Casimir bounds for a Heisenberg magnet on a graph of eight sites and 13 bonds

Site i has spin sᵢ and spin vector Sᵢ (ħ = 1). Enclose the lowest eigenvalue E₀ of
  (a) H = S₁·S₂ + 2S₁·S₃ + 2S₂·S₃ + S₂·S₄ + S₃·S₄ + 2S₃·S₅ + 2S₄·S₅ + 2S₄·S₆ + S₅·S₆ + S₅·S₇ + 2S₅·S₈ + 2S₆·S₈ + S₇·S₈, with spin 1 on sites 1, 4, 6 and 8; 1/2 on sites 2, 3, 5 and 7
  (b) H = 4S₁·S₂ + S₁·S₃ + S₂·S₃ + 4S₂·S₄ + S₃·S₄ + 4S₃·S₅ + S₄·S₅ + S₄·S₆ + S₅·S₆ + S₅·S₇ + 4S₅·S₈ + S₆·S₈ + 4S₇·S₈, with all spins 1/2

(a) Giving each term its own lowest eigenvalue, E₀ ≥ −91/4. Larger blocks can do better, and the addition of angular momenta solves some of them.

If the spins of two groups of sites add up to p ≥ q, the scalar product of their spin vectors is at least −q(p + 1). Allowing stars (a site with some of its neighbours), write H as the sum of the left sides in
  (1/2)S₁·(S₂ + S₃) ≥ −(1/2)·1·2 = −1
  (1/2)S₂·(S₁ + S₃) ≥ −(1/2)·(1/2)·(5/2) = −5/8
  (1/2)S₃·(S₁ + S₂) ≥ −5/8
  S₃·(S₁ + S₂ + S₄ + S₅) ≥ −(1/2)·4 = −2
  S₄·(S₂ + S₅ + S₆) ≥ −1·3 = −3
  S₅·(S₃ + S₄ + S₆ + S₇ + S₈) ≥ −(1/2)·5 = −5/2
  S₆·(S₄ + S₈) ≥ −3
  S₈·(S₅ + S₆ + S₇) ≥ −3
The shared terms add up: 1/2 + 1/2 = 1 for S₁·S₂; 1/2 + 1/2 + 1 = 2 for S₁·S₃, S₂·S₃; 1 + 1 = 2 for S₃·S₅, S₄·S₅, S₄·S₆, S₅·S₈, S₆·S₈. So E₀ ≥ −63/4 = −15.75.

Over all pairs of a group with total spin S, Σ Sᵢ·Sⱼ = [S(S+1) − Σ sᵢ(sᵢ+1)]/2. Allowing fully connected groups, write H as the sum of the left sides in
  (1/4)S₂·(S₁ + S₄) ≥ −(1/4)·(1/2)·3 = −3/8
  S₃·(S₁ + S₂ + S₅) ≥ −(1/2)·3 = −3/2
  (1/4)S₃·(S₁ + S₂ + S₄ + S₅) ≥ −(1/4)·(1/2)·4 = −1/2
  (3/4)S₄·(S₂ + S₃ + S₅ + S₆) ≥ −(3/4)·1·(7/2) = −21/8
  (3/4)S₅·(S₃ + S₄ + S₇ + S₈) ≥ −(3/4)·(1/2)·4 = −3/2
  (3/4)S₆·(S₄ + S₈) ≥ −(3/4)·1·3 = −9/4
  (1/4)S₇·(S₅ + S₈) ≥ −(1/4)·(1/2)·(5/2) = −5/16
  (3/4)S₈·(S₅ + S₆ + S₇) ≥ −9/4
  (3/4)[S₁·S₂ + S₁·S₃ + S₂·S₃] ≥ (3/4)(0 − 2 − 2·(3/4))/2 = −21/16
  (1/2)[S₄·S₅ + S₄·S₆ + S₅·S₆] ≥ (1/2)(3/4 − 2·2 − 3/4)/2 = −1
  (1/2)[S₅·S₆ + S₅·S₈ + S₆·S₈] ≥ (1/2)(3/4 − 3/4 − 2·2)/2 = −1
Here 1/4 + 3/4 = 1 for S₁·S₂, S₂·S₄, S₃·S₄, S₇·S₈; 1 + 1/4 + 3/4 = 2 for S₁·S₃, S₂·S₃, S₃·S₅; 3/4 + 3/4 + 1/2 = 2 for S₄·S₅, S₄·S₆, S₅·S₈, S₆·S₈; 3/4 + 1/4 = 1 for S₅·S₇; 1/2 + 1/2 = 1 for S₅·S₆. So E₀ ≥ −117/8 = −14.625. Allowing bipartite blocks (two groups with every bond between them) gains nothing.

For an upper bound, take the state with
  S₁ and S₂ + S₃ (spin 1) coupled to spin 0, with scalar product −2
  S₅ + S₆ + S₇ (spin 2) and S₄ + S₈ (spin 2) coupled to spin 0, with scalar product −6
In a group of sites at its largest spin p, Sᵢ acts as sᵢ/p times the group's spin, and an inner bond gives sᵢsⱼ. A bond between separate factors of the state gives ⟨Sᵢᶻ⟩⟨Sⱼᶻ⟩. This gives ⟨H⟩ = −1 + 2·(−1) + 2·(1/4) + 2·(−3/4) + 2·(−3/2) + 1/2 + 1/4 + 2·(−3/4) + 2·(−3/2) − 3/4 = −23/2 = −11.5.

Hence −14.625 ≤ E₀ ≤ −11.5, a gap of 27% of the trial energy's depth below the spectrum's mean (at 0). Numerically (uncertified) E₀ ≈ −11.9209, so the lower bound has 87% of the slack.

(b) Term by term, E₀ ≥ −21.

Allowing stars, write H as the sum of the left sides in
  S₁·S₂ ≥ −(1/2)·(3/2) = −3/4
  3S₇·S₈ ≥ −3·(1/2)·(3/2) = −9/4
  3S₂·(S₁ + S₄) ≥ −3·(1/2)·2 = −3
  S₃·(S₁ + S₂ + S₄ + S₅) ≥ −3/2
  S₄·(S₂ + S₆) ≥ −(1/2)·2 = −1
  2S₅·(S₃ + S₈) ≥ −2·(1/2)·2 = −2
  S₅·(S₃ + S₄ + S₆ + S₇ + S₈) ≥ −(1/2)·(7/2) = −7/4
  S₈·(S₅ + S₆ + S₇) ≥ −(1/2)·(5/2) = −5/4
Here 1 + 3 = 4 for S₁·S₂; 3 + 1 = 4 for S₇·S₈, S₂·S₄; 1 + 2 + 1 = 4 for S₃·S₅; 2 + 1 + 1 = 4 for S₅·S₈. So E₀ ≥ −27/2 = −13.5.

Allowing fully connected groups, write H as the sum of the left sides in
  S₃·S₅ ≥ −3/4
  2S₇·S₈ ≥ −2·(1/2)·(3/2) = −3/2
  3S₂·(S₁ + S₄) ≥ −3
  S₄·(S₂ + S₆) ≥ −1
  S₅·(S₃ + S₈) ≥ −1
  S₅·(S₃ + S₆ + S₈) ≥ −5/4
  S₈·(S₅ + S₆ + S₇) ≥ −5/4
  S₁·S₂ + S₁·S₃ + S₂·S₃ ≥ (3/4 − 3·(3/4))/2 = −3/4
  S₃·S₄ + S₃·S₅ + S₄·S₅ ≥ −3/4
  S₅·S₇ + S₅·S₈ + S₇·S₈ ≥ −3/4
Here 1 + 1 + 1 + 1 = 4 for S₃·S₅, S₅·S₈; 2 + 1 + 1 = 4 for S₇·S₈; 3 + 1 = 4 for S₁·S₂, S₂·S₄. So E₀ ≥ −12. Allowing bipartite blocks gains nothing.

For an upper bound, take 3a − 2b + c, where a = (1,2)(3,5)(4,6)(7,8), b = (1,6)(2,4)(3,5)(7,8), c = (1,2)(3,7)(4,6)(5,8) are products of singlets (↑↓ − ↓↑)/√2. Between two of them, Sᵢ·Sⱼ is −3/4 or 3/4 times the overlap if their bonds link i to j in an odd or even number of steps, and otherwise 0. So
  ⟨a|H|a⟩ = (3/4)(−4 − 4 − 1 − 4) = −39/4
  ⟨a|b⟩ = −1/2, ⟨a|H|b⟩ = (−3/8)(−4 − 4 − 4 − 1 − 4) = 51/8
  ⟨a|c⟩ = 1/2, ⟨a|H|c⟩ = (3/8)(−4 − 4 − 1 + 1 − 4 − 4) = −6
  ⟨b|H|b⟩ = (3/4)(−4 − 4 − 4) = −9
  ⟨b|c⟩ = −1/4, ⟨b|H|c⟩ = (−3/16)(−4 − 4 − 4 − 1 + 1 − 4 − 4) = 15/4
  ⟨c|H|c⟩ = (3/4)(−4 − 1 − 4) = −27/4
and ⟨H⟩ = [9·(−39/4) − 12·(51/8) + 6·(−6) + 4·(−9) − 4·(15/4) − 27/4]/[9 − 12·(−1/2) + 6·(1/2) + 4 − 4·(−1/4) + 1] = −43/4 = −10.75.

Hence −12 ≤ E₀ ≤ −10.75, a gap of 12% of the trial energy's depth below the spectrum's mean (at 0). Numerically E₀ ≈ −10.9194, so the lower bound has 86% of the slack.